Bounds on the strength of the ¹A′ → ¹A″ line of phosphine

Phosphine, PH₃, has three equal bonds from P, spaced evenly about the z axis at the polar angle ∠HPz, one of them in the yz plane. It has P–H = 1.43 Å and ∠HPz = 57°. Ĥ is the Coulomb Hamiltonian of 8 electrons (10 more are frozen) in 7 orbitals: 4a₁² 2e⁴ 5a₁² of Hartree–Fock (RHF) in cc-pVDZ, and the 3 virtual combinations closest to the STO-3G space. Its rounded integrals define a finite-basis problem, not the continuum one. Energies are in mEh, with totals counted from E(RHF) = −342.470 Eh. The Fock levels are 4a₁ −853 (63% on P), 2e −515 (59% on H), 5a₁ −387 (86% on P), 3e 392 (59% on P) and 6a₁ 528 (51% on P). Percentages are uncertified weights of orbitals on sets of like atoms and, below, of vectors in excitations i → a of the RHF determinant (only the largest are listed). The active orbitals are then relaxed to minimize the mean energy of the two states below (CASSCF), and keep their names.

ψ₀ is the lowest of 260 ¹A′ states and ψ₁ the lowest of 230 ¹A″ states (in Cs), ω above it. In the full point group, either may be one component of a degenerate level. Bound T = |⟨ψ₁|Σx|ψ₀⟩|, with the sum over electrons, in bohr, and this component's oscillator strength f = ⅔ωT² (ω in Eh), given sharp floors under the next level of each symmetry. The trial pairs φ₀, φ₁ start from the determinant with RHF's occupations and its best combination of single excitations (rank 0/1), and are improved by the Ritz method in their Krylov spaces. Bounds are rounded outwards. Widths are taken from the printed bounds; other table entries, intermediate steps and diagnostics use unrounded values.

As an exception, the bounds on f come from the printed ones on T and ω. The sines s₀ and s₁ and the margin e are rounded up, and the percentage after “at least” down.

ψ₁ is 89% 5a₁ → 3e and 5.4% 2e → 3e. The second levels, rounded down and proved by untimed Cholesky factorizations, are β = 366 for ¹A′ (61% 5a₁ → 3e) and 367 for ¹A″ (89% 2e → 3e). Filling the highest eigenvalues of x in these orbitals, 2.02, 1.17, 0 and 0, with 8 electrons gives ‖Σx‖ ≤ 6.4.

A trial state with mean energy E and spread σ is within an angle tan θ ≤ σ/(β − E) of its target; call the resulting sines s₀ and s₁. Let t = |⟨φ₁|Σx|φ₀⟩|, and let Δ_j = √(‖Σx φ_j‖² − t²) be the size of whatever else the operator makes of φ_j. Splitting each ψ along and across its φ, Cauchy–Schwarz puts T within e = s₁Δ₀ + s₀Δ₁ + s₀s₁‖Σx‖ of t cos θ₀ cos θ₁.

At Krylov 4, tan θ₀ ≤ 16.78/(366 + 39.46) and tan θ₁ ≤ 23.21/(367 − 256.31), so s₀ = 0.0414 and s₁ = 0.206. There t = 0.8322, Δ₀ = 1.86 (57% 2e → 3e and 33% 2e → 6a₁) and Δ₁ = 2.01 (34% 5a₁² → 3e² and 24% 2e 5a₁ → 3e 6a₁). So e = 0.206×1.86 + 0.0414×2.01 + 0.0414×0.206×6.4 ≈ 0.52, and T lies between 0.9779×0.8322 − e and 0.8322 + e, in [0.2, 1.4]. Temple's corrections σ²/(β − E) are 0.695 and 4.87, which put ω in [290.9, 296.5] about E₁ − E₀ = 295.77.
trial pair | dimensions | ms | t | Δ₀ | Δ₁ | s₀ | s₁ | T | ω | f
rank 0/1 | 1/5 | 0.4 | 0.9590 | 2.06 | 2.19 | 0.524 | 0.968 | [0, 7.4] | [−565, 442] | ≤ 17
Krylov 2 | 2/2 | 0.7 | 0.8883 | 1.91 | 2.05 | 0.194 | 0.669 | [0, 3.4] | [214, 314] | [0, 2.5]
Krylov 4 | 4/4 | 2 | 0.8322 | 1.86 | 2.01 | 0.0414 | 0.206 | [0.2, 1.4] | [290.9, 296.5] | [0, 0.39]
Krylov 6 | 6/6 | 2 | 0.8106 | 1.87 | 2.00 | 0.0130 | 0.0767 | [0.63, 0.99] | [294.79, 295.53] | [0.07, 0.20]
Krylov 8 | 8/8 | 3 | 0.7999 | 1.87 | 2.00 | 0.00253 | 0.0398 | [0.71, 0.88] | [295.20, 295.39] | [0.099, 0.153]
Krylov 12 | 12/12 | 4 | 0.7893 | 1.88 | 2.00 | 0.000178 | 0.0143 | [0.762, 0.817] | [295.318, 295.341] | [0.114, 0.132]
Krylov 16 | 16/16 | 5 | 0.7875 | 1.88 | 2.00 | 8.73×10⁻⁶ | 0.00221 | [0.7833, 0.7917] | [295.336, 295.338] | [0.1208, 0.1235]

At Krylov 16, 99.6% of e comes from the upper state's angle alone; the upper state is 111 below its β, and the lower one 406. T's interval, of first order in the errors, is 1.1% of its middle wide, while ω's, of second order, is 0.00068%. This space has no diffuse or outer correlating orbitals, so the real line can lie far from the model's. The starting pair gives f = 0.187, at least 51% too high.

Varying P–H, with new orbitals, Krylov 16 gives (omitting any geometry where the exact T or ω is too small, or ψ₁ is far from the starting φ₁):
P–H | upper state | s₀ | s₁ | T | ω
1.43 Å | 89% 5a₁ → 3e | 8.73×10⁻⁶ | 0.00221 | [0.7833, 0.7917] | [295.336, 295.338]
1.70 Å | 79% 5a₁ → 3e | 2.47×10⁻⁵ | 0.00544 | [0.653, 0.676] | [252.921, 252.924]
1.90 Å | 66% 5a₁ → 3e | 7.27×10⁻⁵ | 0.00948 | [0.464, 0.507] | [216.169, 216.172]
2.30 Å | 32% 5a₁ → 3e and 19% 2e → 6a₁ | 0.000576 | 0.364 | [0, 0.90] | [135.9, 137.1]

So T falls at each step up to 1.90 Å. The energy ω falls at each step from 1.43 Å to 2.30 Å.